Stability against breakup of t d π⁻ π⁻ μ⁻

Five point charges move in continuous three-dimensional space, with H = Σ pᵢ²/2mᵢ + Σᵢ<ⱼ qᵢqⱼ/rᵢⱼ and ħ = 1. Particles 1 to 5 are t, d, π⁻, π⁻, μ⁻, with charges +1, +1, −1, −1, −1 and masses 26.58, 17.75, 1.321, 1.321, 1 in muon masses, so that energies are in muonic hartree. Only Coulomb forces act, and nothing decays. E is the bottom of the spectrum, at zero total momentum, with identical particles symmetric in space. Labels such as 13 name groups of particles. Is there a bound state, and by how much?

All bounds are rounded outwards (lower ones down, upper ones up). Percentages come from the printed numbers and, except the first trial function's, are rounded down.

By the HVZ theorem the continuum starts at the lowest breakup into two fragments. A trial energy proves binding only against lower bounds on those. A fragment with no attraction counts as 0, and a pair with attraction −g/r and ν = 1/mᵢ + 1/mⱼ has −g²/(2ν). Triples are bounded below by a verified local energy (Barta) or by their pairs, and quadruples by a splitting into triples or by H₂'s clamped-nuclei curve. Upper bounds come from Gaussians or from their own breakups. Rounded outwards:
13 (t π⁻), 14: g = 1, ν = 1/26.58 + 1/1.321, energy [−0.62923, −0.62922]
15 (t μ⁻): g = 1, ν = 1/26.58 + 1, energy [−0.48188, −0.48187]
23 (d π⁻), 24: g = 1, ν = 1/17.75 + 1/1.321, energy [−0.61475, −0.61474]
25 (d μ⁻): g = 1, ν = 1/17.75 + 1, energy [−0.47334, −0.47333]
123 (t d π⁻), 124: [−0.69787, −0.69627], at least 10% below its pair 13
125 (t d μ⁻): [−0.53992, −0.53857], at least 11% below its pair 15
134 (t π⁻ π⁻): [−0.66561, −0.66235], at least 5.2% below its pair 13
135 (t π⁻ μ⁻), 145: [−0.63243, −0.62922], not shown to be below its pair 13
234 (d π⁻ π⁻): [−0.64962, −0.64640], at least 5.1% below its pair 23
235 (d π⁻ μ⁻), 245: [−0.61582, −0.61474], not shown to be below its pair 23
1234 (t d π⁻ π⁻): [−1.41831, −1.35863]
1235 (t d π⁻ μ⁻), 1245: [−1.41180, −1.20436]
1345 (t π⁻ π⁻ μ⁻): [−0.87206, −0.66235]
2345 (d π⁻ π⁻ μ⁻): [−0.85372, −0.64640]

The breakups, up to symmetry, are:
fragments | their charges | energy
1234 + 5 | 0, −1 | [−1.41831, −1.35863]
235 + 14 | −1, 0 | [−1.24505, −1.24396]
135 + 24 | −1, 0 | [−1.24718, −1.24396]
1235 + 4 | 0, −1 | [−1.41180, −1.20436]
134 + 25 | −1, 0 | [−1.13895, −1.13568]
234 + 15 | −1, 0 | [−1.13150, −1.12827]
123 + 45 | +1, −2 | [−0.69787, −0.69627]
1345 + 2 | −2, +1 | [−0.87206, −0.66235]
2345 + 1 | −2, +1 | [−0.85372, −0.64640]
125 + 34 | +1, −2 | [−0.53992, −0.53857]
345 + 12 | −3, +2 | 0
The threshold is in [−1.41831, −1.35863].

A first trial function is exp(−Σ aᵢⱼrᵢⱼ²), with a₁₃ = a₁₄ = 0.19, a₁₅ = 0.0018, a₂₃ = a₂₄ = 0.18, a₂₅ = 0.0017 and the rest zero. Its kinetic energy is (3/2)Σaν ≈ (3/2)(2 × 0.19 × 0.7946 + 0.0018 × 1.038 + 2 × 0.18 × 0.8133 + 0.0017 × 1.056) ≈ 0.898. Each ⟨1/r⟩ is √(8/(πΩ)), where Ω is the pair's resistance in a network of conductances aᵢⱼ: Ω₁₂ = 5.384, Ω₁₃ = Ω₁₄ = 3.977, Ω₁₅ = 287.0, Ω₂₃ = Ω₂₄ = 4.122, Ω₂₅ = 287.1, Ω₃₄ = 5.405, Ω₃₅ = Ω₄₅ = 288.4. The potential energy is 0.6877 − 2 × 0.8002 − 0.09420 − 2 × 0.7860 − 0.09418 + 0.6864 + 2 × 0.09397 ≈ −1.799. The total, about −0.901, is 36% short of −1.41831.

Sums of such Gaussians, symmetrized and with every aᵢⱼ locally optimized as a random search adds terms, under a growing cap on their widths, give in ball arithmetic the upper bounds U. Margins are relative, and rounded down.
Gaussians | U | margin below −1.41831 | below −1.35863 (no proof) | seconds
1 | −1.070 | −24.6% | −21.3% | 0.2
4 | −1.279 | −9.83% | −5.87% | 1.2
12 | −1.343 | −5.31% | −1.16% | 3.0
35 | −1.35648 | −4.36% | −0.159% | 5.8
100 | −1.38020 | −2.69% | 1.58% | 13
300 | −1.38291 | −2.50% | 1.78% | 53

The best U is 0.024 below the fragments' own upper bound, but two upper bounds prove nothing. Binding stays unproved until 1234 + 5 and 1235 + 4 can be shown to lie above −1.38291. A separate splitting of H into triples gives E ≥ −2.4942, so the binding energy is at most 1.14.

In the last trial state (⟨1/r⟩ is rounded so as to raise the energy, and ⟨r⟩ is uncertified):
pairs | qᵢqⱼ | ⟨1/r⟩ | ⟨r⟩ | ⟨r⟩ of the pair alone
12 | +1 | 0.72393 | 1.56 | –
13, 14 | −1 | 0.95623 | 1.59 | 1.19
15 | −1 | 0.53339 | 3.23 | 1.56
23, 24 | −1 | 0.93880 | 1.61 | 1.22
25 | −1 | 0.53206 | 3.24 | 1.58
34 | +1 | 0.58446 | 2.24 | –
35, 45 | +1 | 0.39068 | 3.68 | –